E⊗e Jahn–Teller model with spin–orbit splitting and split frequencies: which of two sectors lies lower

A doublet (σz = ±1, σ₊ = σ₋† = |↑⟩⟨↓|) couples to the two circular components a and b of an untruncated vibration. In units of a's quantum,
H = a†a + 2b†b + 0.25σz + 0.6(aσ₊ + a†σ₋) + 0.6(b†σ₊ + bσ₋).
E₁ is the lowest energy among the states that H connects to |0,0,↓⟩ (no quanta in a, none in b), and E₂ the same for |0,0,↑⟩. Enclose E₂ − E₁.

Bounds, which may include a small safety margin, are rounded outwards (lower ones down, upper ones up), and pivots are rounded down. Gaps come from the printed numbers.

First sector. aσ₊ annihilates |0,0,↓⟩, and b†σ₊ and a†σ₋ alternately generate |0,0,↓⟩, |0,1,↑⟩, |1,1,↓⟩, |1,2,↑⟩, |2,2,↓⟩, …. In this chain d(n) = ⟨n|H|n⟩ and β(n) = ⟨n−1|H|n⟩², counting sites from 0.
|j,j,↓⟩: d(2j) = j + 2j − 0.25 = 3j − 0.25, β(2j) = 0.36j.
|j,j+1,↑⟩: d(2j+1) = j + 2(j+1) + 0.25 = 3j + 2.25, β(2j+1) = 0.36(j+1).
Thus d = −0.25, 2.25, 2.75, 5.25, 5.75, 8.25, 8.75, 11.25, … and β = 0, 0.36, 0.36, 0.72, 0.72, 1.08, 1.08, 1.44, ….

Second sector. bσ₋ annihilates |0,0,↑⟩, and a†σ₋ and b†σ₊ alternately generate |0,0,↑⟩, |1,0,↓⟩, |1,1,↑⟩, |2,1,↓⟩, |2,2,↑⟩, ….
|j,j,↑⟩: d(2j) = j + 2j + 0.25 = 3j + 0.25, β(2j) = 0.36j.
|j+1,j,↓⟩: d(2j+1) = (j+1) + 2j − 0.25 = 3j + 0.75, β(2j+1) = 0.36(j+1).
Thus d = 0.25, 0.75, 3.25, 3.75, 6.25, 6.75, 9.25, 9.75, … and β = 0, 0.36, 0.36, 0.72, 0.72, 1.08, 1.08, 1.44, ….

In the first sector, ψ = (20, −5, 1) has Σψ² = 426 and Σdψ² = −100 + 56.25 + 2.75 = −41, and the links subtract 2(100√0.36 + 5√0.36) ≥ 126, so ⟨H⟩ ≤ (−41 − 126)/426 ≤ −0.392. For any weight q > 0, a link can lower the energy by at most qψ(n)² + (β/q)ψ(n−1)², by a completed square. So H ≥ diag R, with R(n) = d(n) − q(n) − β(n+1)/q(n+1) and q(0) = 0. In the second sector, q(2j) = 1.6j and q(2j+1) = 1.6(j+1) give
R(2j) = 3j + 0.25 − 1.6j − 0.225 = 1.4j + 0.025,
R(2j+1) = 3j + 0.75 − 1.6(j+1) − 0.225 = 1.4j − 1.075.
Beyond site 3, R(n) ≥ R(5) = 1.725 ≥ x = −0.188, so there the pivots of H − x, eliminated inwards by p(n) = d(n) − x − β(n+1)/p(n+1), are at least q(n). From q(4) = 3.2, rounding down:
p(3): 3.938 − 0.72/3.2 → 3.713
p(2): 3.438 − 0.72/3.713 → 3.244
p(1): 0.938 − 0.36/3.244 → 0.827
p(0): 0.438 − 0.36/0.827 → 0.002
All are positive, so E₂ ≥ −0.188 > −0.392 ≥ E₁.

Conversely, for E₂, ψ = (50, −36, 7, −1) has Σψ² = 3846 and Σdψ² = 625 + 972 + 159.25 + 3.75 = 1760, and the links subtract 2(1800√0.36 + 252√0.36 + 7√0.72) ≥ 2474.2, so ⟨H⟩ ≤ (1760 − 2474.2)/3846 ≤ −0.185. For E₁, q(2j) = 2.5j and q(2j+1) = 2.5(j+1) give
R(2j) = 3j − 0.25 − 2.5j − 0.144 = 0.5j − 0.394,
R(2j+1) = 3j + 2.25 − 2.5(j+1) − 0.144 = 0.5j − 0.394.
Beyond site 3, R(n) ≥ R(4) = 0.606 ≥ x = −0.394, and from q(4) = 5:
p(3): 5.644 − 0.72/5 → 5.5
p(2): 3.144 − 0.72/5.5 → 3.013
p(1): 2.644 − 0.36/3.013 → 2.524
p(0): 0.144 − 0.36/2.524 → 0.001
Hence 0.204 ≤ E₂ − E₁ ≤ −0.185 + 0.394 = 0.209.

With more digits, and the two gaps' sum relative to the splitting of about 0.206:
last site kept | E₁ | E₂ | both gaps/splitting | decided | time
1 | [−0.3941, −0.3865] | [−0.229, −0.149] | 0.43 | yes | 7 ms
2 | [−0.39271, −0.39241] | [−0.1867, −0.1841] | 0.014 | yes | 7 ms
3 | [−0.3926790, −0.3926719] | [−0.18625, −0.18612] | 6.7e-4 | yes | 6 ms
4 | [−0.39267778, −0.39267763] | [−0.1861850, −0.1861826] | 1.2e-5 | yes | 6 ms
So 0.2064926 ≤ E₂ − E₁ ≤ 0.2064952 from the last row, against 0.5 without the coupling. The last row's upper states have ⟨a†a⟩ ≈ 0.00217, ⟨b†b⟩ ≈ 0.0556 and ⟨σz⟩ ≈ −0.893, against ⟨a†a⟩ ≈ 0.354, ⟨b†b⟩ ≈ 0.0122 and ⟨σz⟩ ≈ 0.316 (uncertified).

With the couplings scaled by λ:
λ | E₂ − E₁
0.25 | [0.466, 0.467]
0.5 | [0.390, 0.391]
0.75 | [0.298, 0.299]
1 | [0.206, 0.207]
1.25 | [0.119, 0.120]
1.5 | [0.0383, 0.0384]
2 | [−0.101, −0.100]
Both levels are continuous in λ, so they cross between λ = 1.5 and 2.